An exotic atom with four π⁻ and two μ⁻ around a charge 8

Four π⁻ and two μ⁻, with masses rounded to 4/3 and 1, move in the continuum around a fixed point charge, with Coulomb forces alone: H = Σ (pᵢ²/(2mᵢ) − 8/rᵢ) + Σ 1/rᵢⱼ. The π⁻ are bosons. The μ⁻ are spin-½ fermions. Bound the lowest energy E.

Final and intermediate bounds are rounded outwards (lower ones down, upper ones up). Gaps come from the printed bounds.

1. No repulsion. The 1s orbitals have exponents 32/3 and 8 and energies −128/3 and −32, so E ≥ −4·(128/3) − 2·32 = −704/3 ≥ −234.7.

2. Pair projections. By Cauchy–Schwarz, 1/rᵢⱼ is at least 1/⟨rᵢⱼ⟩ times the projector on both being in 1s. For 1s exponents a and b, ⟨r⟩ = 3/(2a) + 3/(2b) − (3a² + 7ab + 3b²)/(2(a + b)³). With lengths in units of 1/8:
π⁻π⁻: ⟨r⟩ = 35/(16·(4/3)) ≤ 1.641, and 8/1.641 ≥ 4.87
π⁻μ⁻: ⟨r⟩ = 3/(8/3) + 3/2 − (3·(4/3)² + 7·(4/3) + 3·1²)/(2·(7/3)³) ≤ 1.930, and 8/1.930 ≥ 4.14
μ⁻μ⁻: ⟨r⟩ = 35/16 ≤ 2.188, and 8/2.188 ≥ 3.65
Leaving 1s costs at least 32 for π⁻ and 24 for μ⁻. The projectors commute, so it's enough to list the extra energy by how many of each species stay in 1s:
(4, 2): 6·4.87 + 8·4.14 + 3.65 = 65.99
(4, 1): 24 + 6·4.87 + 4·4.14 = 69.78
(4, 0): 2·24 + 6·4.87 = 77.22
(3, 2): 32 + 3·4.87 + 6·4.14 + 3.65 = 75.1
(3, 1): 32 + 24 + 3·4.87 + 3·4.14 = 83.03
(2, 2): 2·32 + 4.87 + 4·4.14 + 3.65 = 89.08
In all other cases the excitations alone cost more than the first row. The least is at (4, 2), so E ≥ −704/3 + 65.99 = −50603/300 ≥ −168.7.

3. A trial state. The orbital e^(−ar) has ⟨p²⟩ = a² and ⟨1/r⟩ = a, and repels e^(−br) by ab(a² + 3ab + b²)/(a + b)³. Use e^(−9r) for π⁻ and e^(−6r) for μ⁻, with opposite spins for the two μ⁻.
π⁻: 9²/(8/3) − 8·9 ≤ −41.6
μ⁻: 6²/2 − 8·6 = −30
π⁻π⁻: ⟨1/r⟩ = 5·9/8 ≤ 5.63
π⁻μ⁻: ⟨1/r⟩ = 9·6·(9² + 3·9·6 + 6²)/15³ ≤ 4.47
μ⁻μ⁻: ⟨1/r⟩ = 5·6/8 = 3.75
E ≤ −4·41.6 − 2·30 + 6·5.63 + 8·4.47 + 3.75 ≤ −153.1.

Result: −168.7 ≤ E ≤ −153.1. The gap is 19.1% of the trial energy's rise above step 1, 81.6. The trial orbitals correspond to charges of about 6.75 for π⁻ and 6.00 for μ⁻.

Second case. Four π⁻ and two μ⁻, with masses rounded to 4/3 and 1, move in the continuum around a fixed point charge, with Coulomb forces alone: H = Σ (pᵢ²/(2mᵢ) − 30/rᵢ) + Σ 1/rᵢⱼ.

1. No repulsion. The 1s orbitals have exponents 40 and 30 and energies −600 and −450, so E ≥ −4·600 − 2·450 = −3300.

2. Pair projections. With lengths in units of 1/30:
π⁻π⁻: ⟨r⟩ = 35/(16·(4/3)) ≤ 1.641, and 30/1.641 ≥ 18.28
π⁻μ⁻: ⟨r⟩ = 3/(8/3) + 3/2 − (3·(4/3)² + 7·(4/3) + 3·1²)/(2·(7/3)³) ≤ 1.930, and 30/1.930 ≥ 15.54
μ⁻μ⁻: ⟨r⟩ = 35/16 ≤ 2.188, and 30/2.188 ≥ 13.71
Leaving 1s costs at least 450 for π⁻ and 337.5 for μ⁻.
(4, 2): 6·18.28 + 8·15.54 + 13.71 = 247.71
(4, 1): 337.5 + 6·18.28 + 4·15.54 = 509.34
(3, 2): 450 + 3·18.28 + 6·15.54 + 13.71 = 611.79
In all other cases the excitations alone cost more than the first row. The least is at (4, 2), so E ≥ −3300 + 247.71 ≥ −3052.3.

3. A trial state. Use e^(−38r) for π⁻ and e^(−28r) for μ⁻, with opposite spins for the two μ⁻.
π⁻: 38²/(8/3) − 30·38 = −598.5
μ⁻: 28²/2 − 30·28 = −448
π⁻π⁻: ⟨1/r⟩ = 5·38/8 = 23.75
π⁻μ⁻: ⟨1/r⟩ = 38·28·(38² + 3·38·28 + 28²)/66³ ≤ 20.06
μ⁻μ⁻: ⟨1/r⟩ = 5·28/8 = 17.5
E ≤ −4·598.5 − 2·448 + 6·23.75 + 8·20.06 + 17.5 ≤ −2969.5.

Result: −3052.3 ≤ E ≤ −2969.5. The gap is 25.1% of the trial energy's rise above step 1, 330.5. The trial orbitals correspond to charges of about 28.5 for π⁻ and 28.0 for μ⁻. Each particle outside 1s adds at least 261 in step 2, where (4, 1) is the cheapest of all cases, so their mean number in the ground state is at most 82.8/261 ≤ 0.32.